Temple and Schur bounds for Fe₅ as a 5-site fragment of the triangular lattice

All 5 sites are Fe³⁺ (s = 5/2). H = Σ J Sᵢ·Sⱼ over 6 bonds (model values, cm⁻¹):
J = 40 on 3–4
J = 30 on 1–3, 2–3, 3–5
J = 10 on 1–2, 2–4
Bound E(S), the lowest energy of total spin S, and find the ground state's spin.

Bounds are rounded outwards (lower ones down, upper ones up), and the squared elements w and the terms of Schur's sum are rounded up. Errors and differences come from the printed numbers.

With S(…) summing spins, H is H₀ = 10 S(1,4)·S₂ + 30 S(1,2,4,5)·S₃ plus V = 10 S₃·S₄. If S(1,4), S(1,2,4) and S(1,2,4,5) have spins a, b and c, H₀ has Kambe's levels ε = −5 a(a+1) + 5 b(b+1) − 15 c(c+1) + 15 S(S+1) − 175. Also 10 S₃·S₄ ≥ −10×(5/2)×(5/2 + 1) = −87.5.

By Weyl, a sector's nth level is at least its nth ε − 87.5; ρ is this bound for n = 2. Its first Kambe state has ⟨H⟩ = η ≥ E, where each bond of V adds J × projection factors × the dot product of the groups it joins. V's squared elements w to other states follow from 6j symbols, and only nonzero ones are listed. Temple gives E ≥ η − Σw/(ρ − η) if η < ρ. The Schur complement gives E ≥ L if L < ρ and Σ w/(ε − 87.5 − L) ≤ η − L.

S = 15/2, 56 multiplets: (a, b, c) = (5, 15/2, 10) at ε = −700, (5, 13/2, 9) at −475, (4, 13/2, 9) at −425, (5, 15/2, 9) at −400, …
  η = −700 + 10×(1/4)×(−55/2) = −768.75, and ρ = −562.5.
  To (5, 13/2, 9) at −475: w = 10²×525/608 < 86.35
  To (4, 13/2, 9) at −425: w = 10²×1575/608 < 259.1
  To (5, 15/2, 9) at −400: w = 10²×525/1216 < 43.18
  Temple: E ≥ −768.75 − 388.63/206.25 ≥ −770.64.
  Schur: L = −770.33 works, as 86.35/207.83 + 259.1/257.83 + 43.18/282.83 ≤ 0.416 + 1.005 + 0.153 = 1.574 ≤ 1.58.

S = 13/2, 79 multiplets: (a, b, c) = (5, 13/2, 9) at ε = −700, (4, 13/2, 9) at −650, (5, 15/2, 9) at −625, (5, 11/2, 8) at −495, …
  η = −700 + 10×(7/27)×(−25) = −20650/27, between −764.815 and −764.814, and ρ = −737.5.
  To (4, 13/2, 9) at −650: w = 10²×625/972 < 64.31
  To (5, 15/2, 9) at −625: w = 10²×625/5832 < 10.72
  To (5, 11/2, 8) at −495: w = 10²×1425/952 < 149.7
  To (4, 11/2, 8) at −445: w = 10²×475/204 < 232.9
  To (5, 13/2, 8) at −430: w = 10²×23275/49572 < 46.96
  To (4, 13/2, 8) at −380: w = 10²×475/66096 < 0.7187
  To (5, 15/2, 8) at −355: w = 10²×325/694008 < 0.04683
  Temple: E ≥ −764.815 − 505.35553/27.314 ≥ −783.32.
  Schur: L = −769.03 works, as 64.31/31.53 + 10.72/56.53 + 149.7/186.53 + 232.9/236.53 + 46.96/251.53 + 0.7187/301.53 + 0.04683/326.53 ≤ 2.04 + 0.19 + 0.803 + 0.985 + 0.187 + 0.003 + 0.001 = 4.209 ≤ 4.215.

S = 11/2, 100 multiplets: (a, b, c) = (5, 11/2, 8) at ε = −690, (4, 11/2, 8) at −640, (5, 13/2, 8) at −625, (3, 11/2, 8) at −600, …
  η = −690 + 10×(57/208)×(−45/2), between −751.659 and −751.658, and ρ = −727.5.
  To (4, 11/2, 8) at −640: w = 10²×1575/1352 < 116.5
  To (5, 13/2, 8) at −625: w = 10²×151875/605696 < 25.08
  To (4, 13/2, 8) at −575: w = 10²×625/605696 < 0.1032
  To (5, 9/2, 7) at −505: w = 10²×119/64 < 186
  To (4, 9/2, 7) at −455: w = 10²×10829/5184 < 208.9
  To (5, 11/2, 7) at −450: w = 10²×92055/173056 < 53.2
  To (4, 11/2, 7) at −400: w = 10²×595/36504 < 1.63
  To (5, 13/2, 7) at −385: w = 10²×825/605696 < 0.1363
  To (4, 13/2, 7) at −335: w = 10²×275/49061376 < 0.0005606
  Temple: E ≥ −751.659 − 591.5500606/24.158 ≥ −776.15.
  Schur: L = −758.33 works, as 116.5/30.83 + 25.08/45.83 + 0.1032/95.83 + 186/165.83 + 208.9/215.83 + 53.2/220.83 + 1.63/270.83 + 0.1363/285.83 + 0.0005606/335.83 ≤ 3.779 + 0.548 + 0.002 + 1.122 + 0.968 + 0.241 + 0.007 + 0.001 + 0.001 = 6.669 ≤ 6.671.

Diagonalization certifies −770.05198 ≤ E(15/2) ≤ −770.05197. Errors from that upper end, relative to η − E ≈ −768.75 + 770.05197 = 1.30197, with Schur and Ritz keeping the lowest Kambe states exactly:
  Weyl: ≥ −787.5 (1340%)
  Temple: ≥ −770.64 (45%)
  1 state: ≥ −770.33 (21%), ≤ −768.75 (100%)
  2 states: ≥ −770.23 (14%), ≤ −769.09 (74%)
  3 states: ≥ −770.070 (1.4%), ≤ −769.92 (10%)
  5 states: ≥ −770.0534 (0.11%), ≤ −770.0432 (0.67%)
  9 states: ≥ −770.05199 (<0.01%), ≤ −770.05187 (<0.01%)
Second-order perturbation theory, −768.75 − 86.35/225 − 259.1/275 − 43.18/300 ≈ −770.22, is too low by 13% of η − E.

For other spins Weyl gives E(9/2) ≥ −757.5 from (5, 9/2, 7), E(7/2) ≥ −727.5 from (5, 7/2, 6), E(5/2) ≥ −687.5 from (5, 5/2, 5), and no less for the rest. So S = 15/2 is lowest, by between −769.03 + 770.05197 = 1.02197 and −764.814 + 770.05198 = 5.23798 cm⁻¹.